Bounds on the spin states of a dimer of face-sharing t₂g ions with three electrons

The cluster has six orbitals and three electrons, with model parameters in eV:
- ion A: orbitals a, e and e′ at ε = 0, with e and e′ raised by 0.5; U = 4, J = 0.8
- ion B: orbitals a, e and e′ at ε = −0.5, with e and e′ raised by 0.5; U = 4, J = 0.8
Each atom has Σ εᵢnᵢ + U Σ nᵢ↑nᵢ↓, plus Kanamori's (U − 5J/2)nᵢnⱼ − 2J Sᵢ·Sⱼ + J(c†ᵢ↑c†ᵢ↓cⱼ↓cⱼ↑ + h.c.) for each pair of its orbitals. The hopping −t Σσ (c†ᵢσ cⱼσ + h.c.) has t = 0.8 for A(a)–B(a); t = −0.2 for A(e)–B(e) and A(e′)–B(e′).

E(S) is this finite model's lowest energy with total spin S, measured from 1.1 eV, the rounded minimum without hopping. Which spin is lowest, and how much of the Hilbert space does a proof need?

Bounds are rounded outwards (lower ones down, upper ones up). Unless stated otherwise, differences and percentages come from the printed numbers.

Write n(s) for an atom with n electrons and spin s. The atomic multiplets used below are
- A: 0(0) at 0; 1(1/2) at 0 and 0.5; 2(1) at 2.1 and 2.6; 2(0) at 3.454, 3.7 and 6.346; 3(3/2) at 5.8
- B: 0(0) at 0; 1(1/2) at −0.5 and 0; 2(1) at 1.1 and 1.6; 2(0) at 2.454 and 2.7; 3(3/2) at 4.3; 3(1/2) at 6.557

Sort the states of spin S into classes by the multiplet on each atom. If a state's parts have lengths xₖ, then ⟨H⟩ ≥ Σ fₖxₖ² − 2Σ τₖₗxₖxₗ, where fₖ is class k's atomic energy and τₖₗ, for l < k, is the norm of the hopping between two classes. So this comparison matrix's lowest eigenvalue bounds E(S) from below. H also conserves the parity of the electron count in each of {A(a), B(a)}, {A(e), B(e)} and {A(e′), B(e′)}, so each parity sector can have its own matrix, and E(S) is at least the least of their bounds. Numerically a lowest state lies in (even, even, odd) for S = 1/2 and (odd, odd, odd) for S = 3/2. There the matrix has 16 classes for S = 1/2 and six classes for S = 3/2, of which the table lists the main ones.

class | A B | f | τ to earlier rows, S = 1/2 | τ to earlier rows, S = 3/2 | x² at the bound, S = 1/2 | true weight
1 | 1(1/2) 2(1) | 0 | – | no such state | 0.748 | 0.766
2 | 1(1/2) 2(1) | 1.6 − 1.1 = 0.5 | no such state | – | – | –
3 | 1(1/2) 2(1) | 0.5 + 1.1 − 1.1 = 0.5 | no such state | – | – | –
4 | 2(1) 1(1/2) | 0.5 | 0.100 to 1 | no such state | 0.080 | 0.074
5 | 2(1) 1(1/2) | 2.1 − 1.1 = 1 | no such state | 0.283 to 2, 0.800 to 3 | – | –
6 | 2(1) 1(1/2) | 2.6 − 0.5 − 1.1 = 1 | no such state | 0.283 to 3 | – | –
7 | 1(1/2) 2(0) | 1.6 | 0.173 to 4 | no such state | 0.021 | 0.018
8 | 1(1/2) 2(0) | 1.854 | 0.883 to 4 | no such state | 0.020 | 0.017
9 | 2(0) 1(1/2) | 2.1 | 0.173 to 1, 0.100 to 7, 0.510 to 8 | no such state | 0.010 | 0.008
10 | 2(0) 1(1/2) | 2.354 | 0.883 to 1, 0.510 to 7, 0.0189 to 8 | no such state | 0.086 | 0.086
11 | 0(0) 3(3/2) | 3.2 | no such state | 0.800 to 2, 0.283 to 3 | – | –
12 | 3(3/2) 0(0) | 4.7 | no such state | 0.283 to 5, 0.800 to 6 | – | –
13 | 2(0) 1(1/2) | 5.246 | 0.426 to 1, 0.246 to 7, 0.0391 to 8 | no such state | 0.005 | 0.005
14 | 0(0) 3(1/2) | 5.457 | 0.857 to 1, 0.495 to 7, 0.187 to 8 | no such state | 0.020 | 0.020
the rest | … | … | … | … | 0.010 | 0.006

With their entries unrounded, the whole matrices' lowest eigenvalues are at least −0.5607 and −0.2532. Next, keep all states below a cut in f. Alone they give an upper bound. Keeping their coupling to the rest, whose own block is replaced by floors from its comparison matrix, gives a lower bound. For S = 1/2 the cuts keep 9, 44 and 59 of 70 states. The last row is a verified diagonalization, and the others took 0.2 s in all.

method | E(1/2) | E(3/2)
classes by charge alone | ≥ −1.195 | ≥ −0.836
classes by multiplet | ≥ −0.561 | ≥ −0.254
classes by multiplet and parity | ≥ −0.561 | ≥ −0.254
cut at 1 eV | [−0.561, −0.019] | [−0.254, −0.070]
cut at 3 eV | [−0.549, −0.349] | [−0.254, −0.174]
cut at 6 eV | [−0.548, −0.505] | [−0.254, −0.253]
all states | [−0.5477, −0.5476] | [−0.2532, −0.2531]

For S = 1/2 the multiplet bound in the sector shown misses the last row's upper end by 0.0131 eV, or 2.4% of |E(1/2)|, which measures the gain from hopping. Making the true state's couplings between classes all negative accounts for 99.5% of the unrounded slack; that part is interference around loops of classes. The ground state is a doublet, and the quartet is 294.4 to 294.6 meV higher. Given its upper bound, the rows down to classes by multiplet already exclude the other spin shown.

With every hopping scaled, the bound by multiplet and parity and a numerical eigenvector give these brackets.

factor | E(1/2) | E(3/2) | width/|E(1/2)|
0.25 | [−0.03536, −0.03528] | [−0.00496, −0.00495] | 0.23%
0.5 | [−0.1418, −0.1406] | [−0.01926, −0.01925] | 0.85%
1.5 | [−1.192, −1.151] | [−0.76639, −0.76638] | 3.6%
2 | [−1.939, −1.863] | [−1.30190, −1.30189] | 4.1%